The order of the levels of the Yukawa (Debye–Hückel) potential

In the continuum in three dimensions, H = −½∇² + V(r) in atomic units, with V(r) = −e^(−0.01r)/r. A level's label starts with its number of radial nodes plus ℓ + 1. In what order do the lowest levels come, and how short a proof does each step have?

Bounds are rounded outwards (lower ones down, upper ones up), and each staircase's heights away from the curve that it bounds, sometimes with an extra margin. Gaps between levels come from the printed numbers.

At a fixed energy ε, w = √r times the radial function obeys w″ = Qw in the variable ln r, with Q = (ℓ + ½)² + 2r²(V − ε). By Sturm's theorem its zeros count the sector's levels below ε, and raising Q can only remove zeros. So a staircase above Q can prove that one level is below ε, and a staircase below Q that the next is above. The table lists consecutive levels from a validated integration, with the running number of states, not counting spin. It then gives the gap to the next level, between the middles of their intervals and relative to the lower one's binding energy, a separating ε, and the fewest steps found for the two staircases, with at most 60 each and round radii.

level | E between | states | gap | ε | steps
1s | −0.4901 and −0.4900 | 1 | 76% | −0.23 | 5 + 4
2s | −0.1152933 and −0.1152932 | 2 | 0.042% | – | none found
2p | −0.1152453 and −0.1152452 | 5 | 60% | −0.08 | 6 + 6
3s | −0.0461989 and −0.0461988 | 6 | 0.099% | – | none found
3p | −0.0461532 and −0.0461531 | 9 | 0.20% | – | none found
3d | −0.0460615 and −0.0460614 | 14 | 51% | −0.034 | 5 + 9
4s | −0.0223562 and −0.0223561 | 15 | 0.19% | – | none found
4p | −0.0223135 and −0.0223134 | 18 | 0.38% | – | none found
4d | −0.0222278 and −0.0222277 | 23 | – | – | –

On a step of height ±k², let a be k times its length in ln r. Then y = w′/w becomes k(y + k tanh a)/(k + y tanh a) for +k², and k(y − k tan a)/(k + y tan a) for −k². A finite first step starts w at y = k, and the last step adds a zero if it's entered with y < −k. A wall is an infinitely high step, which starts w at zero or ends the count. Each row gives the radius where a step ends, its height (proved in interval arithmetic), a, the new y and the zeros so far. The proof itself uses unrounded a and y.

For 1s < −0.23, Q = 0.25 + 0.46r² − 2r e^(−0.01r), and a staircase above Q must give at least one zero:
r | height | a | y | zeros
0.38 | 0.26 | – | 0.5099 | 0
0.86 | −0.44 | 0.5418 | 0.07567 | 0
3.3 | −1.11 | 1.417 | −4.588 | 0
6.5 | 7.51 | 1.858 | 3.326 | 1
∞ | wall | – | – | 1

For 2s > −0.23, Q = 0.25 + 0.46r² − 2r e^(−0.01r), and a staircase below Q must give at most one zero:
r | height | a | y | zeros
0.105 | 0.04 | – | 0.2000 | 0
0.41 | −0.49 | 0.9535 | −0.5606 | 0
5.1 | −1.84 | 3.419 | −1.074 | 1
∞ | 2.52 | – | k ≈ 1.587 | 1

For 2p < −0.08, Q = 2.25 + 0.16r² − 2r e^(−0.01r), and a staircase above Q must give at least one zero:
r | height | a | y | zeros
1.3 | 2.26 | – | 1.503 | 0
2.25 | −0.04 | 0.1097 | 0.8103 | 0
3.3 | −1.33 | 0.4417 | 0.1989 | 0
7.9 | −2.36 | 1.341 | −4.100 | 0
14.5 | 10.81 | 1.997 | 4.614 | 1
∞ | wall | – | – | 1

For 3s > −0.08, Q = 0.25 + 0.16r² − 2r e^(−0.01r), and a staircase below Q must give at most two zeros:
r | height | a | y | zeros
0.1 | 0.05 | – | 0.2236 | 0
0.31 | −0.36 | 0.6788 | −0.2002 | 0
0.71 | −1.08 | 0.8612 | −1.818 | 0
2.6 | −3.74 | 2.510 | −0.2395 | 1
12.5 | −5.33 | 3.625 | −1.535 | 2
∞ | 3.18 | – | k ≈ 1.783 | 2

For 3d < −0.034, Q = 6.25 + 0.068r² − 2r e^(−0.01r), and a staircase above Q must give at least one zero:
r | height | a | y | zeros
4.3 | 6.26 | – | 2.502 | 0
7.2 | −0.73 | 0.4404 | 0.8820 | 0
16 | −3.61 | 1.517 | −3.577 | 0
24 | 7.67 | 1.123 | 30.13 | 1
∞ | wall | – | – | 1

For 4s > −0.034, Q = 0.25 + 0.068r² − 2r e^(−0.01r), and a staircase below Q must give at most three zeros:
r | height | a | y | zeros
0.074 | 0.1 | – | 0.3162 | 0
0.225 | −0.2 | 0.4973 | 0.05309 | 0
0.48 | −0.7 | 0.6339 | −0.5369 | 0
0.91 | −1.5 | 0.7834 | −3.119 | 0
2.6 | −4.4 | 2.202 | −0.08232 | 1
3.8 | −6.1 | 0.9373 | −3.609 | 1
20.5 | −11.3 | 5.666 | −0.6928 | 3
26 | −4.6 | 0.5097 | −2.309 | 3
∞ | 6.1 | – | k ≈ 2.470 | 3